A waveguide of width 4 with three bulges

x | 0 | 6 | 8 | 12 | 18 | 20 | 22 | 25 | 27 | 29 | 30
ceiling | 4 | 5 | 5 | 4 | 5 | 5 | 2 | 4 | 5 | 4 | 2
floor | 0 | −1 | 0 | 0 | 1 | 0 | −1 | −2 | −2 | −1 | −2

Two hard walls run straight between these heights, and level beyond them. Bound the eigenvalues λₙ of −∇² below the continuum.

Bounds are rounded outwards (lower ones down, upper ones up), and all levels with the potential V are rounded down. Gaps and percentages come from the printed numbers.

The continuum's edge is π²/16 = 0.6168503. A cross-section of width w costs at least V = π²/w², so the lowest level of −f″ + Vf is a lower bound. Trial states f(x) times the local transverse ground state instead see W = V + (π²(a² + ab + b²)/3 + (a − b)²/4)/w², where a and b are the floor's and ceiling's slopes. So every level of −f″ + Wf is an upper bound (Born–Huang).

x | w | a, b | Ww²
0 to 6 | 4 to 6 | −1/6, 1/6 | 109π²/108 + 1/36 = 9.989
6 to 8 | 6 to 5 | 1/2, 0 | 13π²/12 + 1/16 = 10.75
8 to 12 | 5 to 4 | 0, −1/4 | 49π²/48 + 1/64 = 10.09
12 to 18 | 4 | 1/6, 1/6 | 37π²/36 = 10.14
18 to 20 | 4 to 5 | −1/2, 0 | 13π²/12 + 1/16 = 10.75
20 to 22 | 5 to 3 | −1/2, −3/2 | 25π²/12 + 1/4 = 20.81
22 to 25 | 3 to 6 | −1/3, 2/3 | 10π²/9 + 1/4 = 11.22
25 to 27 | 6 to 7 | 0, 1/2 | 13π²/12 + 1/16 = 10.75
27 to 29 | 7 to 5 | 1/2, −1/2 | 13π²/12 + 1/4 = 10.94
29 to 30 | 5 to 4 | −1, −2 | 10π²/3 + 1/4 = 33.15

At the energy edge − κ², the solution that decays on the left starts with f′/f = κ. By Sturm, a level lies lower exactly if f has a node or ends with f′/f < −κ. In unit steps, integrate with each step's least V at κ = 0.53, and with its largest W at κ = 0.41. The integration carries unrounded values.

to x | w there | least V | f′/f | largest W | f′/f
1 | 13/3 | 0.526 | 0.473 | 0.624 | 0.415
2 | 14/3 | 0.453 | 0.402 | 0.532 | 0.353
3 | 5 | 0.395 | 0.330 | 0.459 | 0.269
4 | 16/3 | 0.347 | 0.257 | 0.400 | 0.172
5 | 17/3 | 0.307 | 0.181 | 0.351 | 0.060
6 | 6 | 0.274 | 0.099 | 0.311 | −0.079
7 | 11/2 | 0.274 | 0.033 | 0.356 | −0.191
8 | 5 | 0.326 | 0.022 | 0.430 | −0.260
9 | 19/4 | 0.395 | 0.078 | 0.447 | −0.353
10 | 9/2 | 0.437 | 0.164 | 0.498 | −0.466
11 | 17/4 | 0.487 | 0.267 | 0.559 | −0.654
12 | 4 | 0.546 | 0.371 | 0.631 | −1.260
13 | 4 | 0.617 | 0.469 | 0.634 | node
14 | 4 | 0.617 | 0.508 | 0.634 | –
15 | 4 | 0.617 | 0.522 | 0.634 | –
16 | 4 | 0.617 | 0.527 | 0.634 | –
17 | 4 | 0.617 | 0.529 | 0.634 | –
18 | 4 | 0.617 | 0.530 | 0.634 | –
19 | 9/2 | 0.487 | 0.448 | 0.672 | –
20 | 5 | 0.395 | 0.351 | 0.531 | –
21 | 4 | 0.395 | 0.304 | 1.301 | –
22 | 3 | 0.617 | 0.439 | 2.312 | –
23 | 4 | 0.617 | 0.497 | 1.246 | –
24 | 5 | 0.395 | 0.373 | 0.701 | –
25 | 6 | 0.274 | 0.224 | 0.449 | –
26 | 13/2 | 0.234 | 0.096 | 0.299 | –
27 | 7 | 0.201 | −0.041 | 0.255 | –
28 | 6 | 0.201 | −0.190 | 0.304 | –
29 | 5 | 0.274 | −0.314 | 0.438 | –
30 | 4 | 0.395 | −0.370 | 2.072 | –

The first ends above −0.53 with no node, so no level is below 0.3359. The second has a node, so λ₁ ≤ 0.4488. These and finer steps give these levels, where with V only the first is a bound:

step | levels with V | with W
1 | 0.3427, 0.3849, 0.5497, 0.5673 | 0.4467, 0.5068, 0.61385
1/4 | 0.3706, 0.4009, 0.5765, 0.6055 | 0.4254, 0.4609, 0.5995
1/32 | 0.3797, 0.4060, 0.5819, 0.616048 | 0.4198, 0.4498, 0.5947

Cutting off a lead 1.5 widths down with a Robin wall of coefficient κ leaves a tail that costs at least its threshold minus κ². So λₙ is at least the smaller of that and the cut region's n-th level, which finite elements bound by Lehmann–Goerisch. The same functions, with tails that decay at the rate κ, give upper bounds. Binding is the edge minus the upper bound.

n | κ | lower | upper | binding/edge | gap/binding
1 | 0.4492 | 0.414941 | 0.414942 | 32.7% | 0.00050%
2 | 0.4337 | 0.428654 | 0.428661 | 30.5% | 0.0037%
3 | 0.1616 | 0.590725 | 0.590727 | 4.23% | 0.0077%

Neumann cuts at x = 0 and 30 leave level 4 at or above 0.6786, so exactly three levels lie below the edge. Of the binding energies of the first three, in steps of 1/32, V gives 117%, 112% and 134%, and W gives 98%, 89% and 85%. The stepped V also has one spurious level.